Zero-range trimers of two identical ¹⁶⁸Er bosons and one ⁸⁷Rb atom

Two identical ¹⁶⁸Er bosons and one ⁸⁷Rb atom are at rest in the continuum, with orbital angular momentum L = 0. Units are such that ħ²/2m = 29/56 and 1. The ¹⁶⁸Er–⁸⁷Rb and ¹⁶⁸Er–¹⁶⁸Er pairs have zero-range s-wave forces, which act only while the third particle's wave number q is below Λ = 1. The scattering length is a₁ = −50, −200, −1000, ∞, 5000, 100 or 10 for the first, with a₂ = ∞. Enclose the trimers' energies E = −B.

Bounds and ranges are rounded outwards (lower ends down, upper ends up), with λ and each entry of Schur's maximum rounded up. Percentage excesses and successive ratios come from the printed bounds.

Counting levels. Below the dimer threshold, the number of levels under −B equals the number of eigenvalues above 1 of the Skorniakov–Ter-Martirosian kernel K(q, q′) on 0 < q < Λ (Birman–Schwinger). With k = ħ²/2m, a pair ij and its spectator l have kinetic energy κp² + νq², where κ = kᵢ + kⱼ and ν = kₗ + kᵢkⱼ/κ, and d(q) is the pair's inverse scattering amplitude. Passing a particle k from a pair κ to a pair κ′ contributes w/(π sin φ) times the Legendre function Q₀(z) = artanh(1/z), where sin φ = k/√(κκ′) and w counts the exchanges:
¹⁶⁸Er–⁸⁷Rb has κ = 85/56 and ν ≈ 0.8590, so d₁(q) = √(0.5660q² + (56/85)B) − 1/a₁;
¹⁶⁸Er–¹⁶⁸Er has κ = 29/28 and ν = 141/112, so d₂(q) = √((141/116)q² + (28/29)B) − 1/a₂;
w = 1 and sin φ ≈ 0.6588 give K₁₁ ≈ 0.4831 Q₀[((85/56)q² + (85/56)q′² + B)/(2qq′)]/√(d₁(q) d₁(q′));
w = √2 and sin φ ≈ 0.4130 give K₁₂ ≈ 1.090 Q₀[((29/28)q² + (85/56)q′² + B)/((29/28)qq′)]/√(d₁(q) d₂(q′)).
K is symmetric, and its other blocks vanish. These decimals are rounded, and everything is calculated from the unrounded κ, ν and sin φ.

Scale invariance. At B = 1/a = 0 and without the cut-off, each block multiplies q^(is − 1/2) by 2w sinh(φs)/[s sin 2φ cosh(πs/2)], with q measured in units of √κ. At s = 0 these form the matrix [1.4512, 1.6008; 1.6008, 0], whose top eigenvalue is at most λ = 2.484. It falls to 1 at s₀ ∈ [1.03190, 1.03191], so when every a is infinite there is an Efimov tower, with energy ratios tending to exp(2π/s₀) ≈ 441. Since Q₀ is positive and falls as B grows, Schur's test rules out levels below −B if d(q) ≥ λq√(ν/κ) for all q < Λ. Take a₁ = 100, where the threshold is at B ≈ 0.0001518. The worst q is Λ, so B ≤ max of κ(λΛ√(ν/κ) + 1/a)² − νΛ², that is of 4.50 and 6.51.

Sharper tests. A trace of K² or K⁴ below 1 also excludes levels. For two-sided bounds, K is interpolated at n Gauss points on each of about 6 panels (more at shallower depths). Analyticity bounds the error in the Hilbert–Schmidt norm by a δ ∝ 3⁻ⁿ, and no eigenvalue moves by more. For the lowest level:
test | B ≥ | B ≤ | its excess over the best lower bound | time
Schur's test | – | 6.51 | 12927% | <0.01 s
tr K² < 1 | – | 0.0700 | 40% | 0.06 s
tr K⁴ < 1 | – | 0.051396 | 2.9% | 0.07 s
n = 7, δ ≈ 0.054 | 0.037 | 0.084 | 68% | 0.1 s
n = 10, δ ≈ 0.0020 | 0.0494 | 0.0505 | 1.1% | 0.1 s
n = 14, δ ≈ 2.5×10⁻⁵ | 0.049965 | 0.049978 | 0.013% | 0.1 s
n = 19, δ ≈ 1.0×10⁻⁷ | 0.04997141 | 0.04997158 | 0.00034% | 0.2 s
At that level K's largest eigenvalues in size are about 1.000, −0.409, 0.191, −0.071 and 0.037; all but the 1 are slack in the traces. The leading eigenvector is 71% ¹⁶⁸Er–⁸⁷Rb and 29% ¹⁶⁸Er–¹⁶⁸Er. As the depth below threshold shrinks, the three highest eigenvalues rise (uncertified; the trace runs over all, unrounded):
depth | first | second | third | tr K²
5 | 0.0432 | 0.00018 | 1.2×10⁻⁶ | 0.002177
0.5 | 0.3811 | 0.0220 | 0.00155 | 0.1707
0.05 | 0.9991 | 0.1907 | 0.0372 | 1.208
0.005 | 1.503 | 0.5064 | 0.1586 | 2.951
0.0005 | 1.885 | 0.8743 | 0.3562 | 5.131
5×10⁻⁶ | 2.599 | 1.454 | 0.7019 | 10.39
5×10⁻⁸ | 2.914 | 1.582 | 0.7786 | 12.68

The spectrum, with n = 19 (14 for the last column) and up to five levels. Depths are measured from the threshold.
a₁ | threshold B | depths of the levels | any other is shallower than
−50 | 0 | [0.03896, 0.03897] | 9×10⁻¹⁰
−200 | 0 | [0.04428, 0.04429]; [3.049×10⁻⁵, 3.050×10⁻⁵] | 9×10⁻¹⁰
−1000 | 0 | [0.04576, 0.04577]; [8.442×10⁻⁵, 8.443×10⁻⁵] | 9×10⁻¹⁰
∞ | 0 | [0.046141, 0.046142]; [0.00010212, 0.00010213]; [2.3158×10⁻⁷, 2.3159×10⁻⁷] | 9×10⁻¹⁰
5000 | 6.071×10⁻⁸ | [0.04621, 0.04622]; [0.0001058, 0.0001059]; [3.847×10⁻⁷, 3.848×10⁻⁷] | 9×10⁻¹⁰
100 | 0.0001518 | [0.04981, 0.04982]; [0.0002300, 0.0002301] | 2×10⁻⁸
10 | 0.01518 | [0.07690, 0.07691] | 2×10⁻⁶
At a = ∞ successive ratios lie in [451.7, 451.9] and [440.9, 441.1], against the limit of about 441.